Proving the ground-state spin of a linear trimer of e_g ions with nine electrons as the hopping varies

The cluster has six orbitals and nine electrons, with model parameters in eV:
- ions A, B and C: orbitals z² and x²−y² at ε = 0, with x²−y² raised by 0.5; U = 5, J = 0.8
Each atom has Σ εᵢnᵢ + U Σ nᵢ↑nᵢ↓, plus Kanamori's (U − 5J/2)nᵢnⱼ − 2J Sᵢ·Sⱼ + J(c†ᵢ↑c†ᵢ↓cⱼ↓cⱼ↑ + h.c.) for each pair of its orbitals. The hopping −t Σσ (c†ᵢσ cⱼσ + h.c.) has t = 0.6 for A(z²)–B(z²) and B(z²)–C(z²); t = 0.15 for A(x²−y²)–B(x²−y²) and B(x²−y²)–C(x²−y²).

Let H(λ) be this Hamiltonian with every hopping multiplied by λ. E(S) is the finite model's lowest energy with nine electrons and total spin S. Which spin is lowest at each point of 1 ≤ λ ≤ 2.4?

Lower bounds are rounded down (after a tiny safety margin that can shift even round values), intervals where the spin is proved are rounded inwards, and those that contain a crossing outwards. Percentages come from the printed intervals.

Values on a grid prove nothing in between, but each E is a minimum of functions linear in λ, and so is concave. It therefore lies above the chord through any two lower bounds, between their points, and below the straight line ⟨H(λ)⟩ of any one trial state, whose slope is that state's hopping energy per unit λ. The lower bounds below come from verified Cholesky factorizations (the numbers of multiplets are 70 for S = 1/2 and 20 for S = 3/2; 0.1 s in all), and the lines from the lowest state at each point, rounded upwards.

λ | E(1/2) ≥ | line above E(1/2) | E(3/2) ≥ | line above E(3/2)
1 | 34.4722 | 34.5283 − 0.0559λ | 34.4999 | 34.5001
1.2 | 34.4598 | 34.5423 − 0.0686λ | 34.4999 | 34.5001
1.35 | 34.4486 | 34.5582 − 0.081λ | 34.4629 | 35.4045 − 0.6973λ
1.4 | 34.4444 | 34.5663 − 0.0869λ | 34.4277 | 35.4242 − 0.7116λ
1.5 | 34.3877 | 35.4623 − 0.7163λ | 34.3552 | 35.4628 − 0.7383λ
1.8 | 34.1613 | 35.5839 − 0.7902λ | 34.1233 | 35.5717 − 0.8045λ
1.9 | 34.0424 | 36.557 − 1.3234λ | 34.0419 | 35.6053 − 0.8227λ
2.4 | 33.3413 | 36.8702 − 1.4703λ | 33.6118 | 35.7531 − 0.8921λ

The lines above E(3/2) from λ = 1.5 and 1.8 meet at λ ≈ 1.645, at a height of 34.2483. The rival chord, under E(1/2), is at 34.2783 there and clears both ends too, so S = 3/2 on that whole interval. Between λ = 1.35 and 1.4, the chord under E(3/2) minus the line 34.5582 − 0.081λ above E(1/2) goes from 0.01405 to −0.0171, which gives S = 1/2 from 1.35 up to 1.3725. Between λ = 1.4 and 1.35, the chord under E(1/2) minus the line 35.4242 − 0.7116λ above E(3/2) goes from 0.01644 to −0.01494, which gives S = 3/2 from 1.4 down to 1.374. The points were chosen one at a time, each near the middle of a long stretch that was still open. Using every interval's chords and the lines from its two ends, they decide this much:

point added | proved | share of the range left open
1 and 2.4 | S = 1/2 on (1, 1.04) and (2.08, 2.4) | 74%
1.5 | S = 1/2 on (1, 1.11) and (1.99, 2.4); S = 3/2 on (1.45, 1.57) | 54%
1.8 | S = 1/2 on (1, 1.11) and (1.97, 2.4); S = 3/2 on (1.45, 1.86) | 32%
1.2 | S = 1/2 on (1, 1.29) and (1.97, 2.4); S = 3/2 on (1.44, 1.86) | 19%
1.4 | S = 1/2 on (1, 1.338) and (1.963, 2.4); S = 3/2 on (1.375, 1.867) | 9.5%
1.9 | S = 1/2 on (1, 1.338) and (1.902, 2.4); S = 3/2 on (1.375, 1.9) | 2.8%
1.35 | S = 1/2 on (1, 1.3725) and (1.9014, 2.4); S = 3/2 on (1.3738, 1.9003) | 0.17%

The doublet and the quartet cross somewhere in 1.3725 ≤ λ ≤ 1.3738. At λ = 1.35 their lines' slopes are −0.081 and −0.6973, so raising λ favours the quartet. The quartet and the doublet cross somewhere in 1.9003 ≤ λ ≤ 1.9014. At λ = 1.9 their lines' slopes are −0.8227 and −1.3234, so raising λ favours the doublet.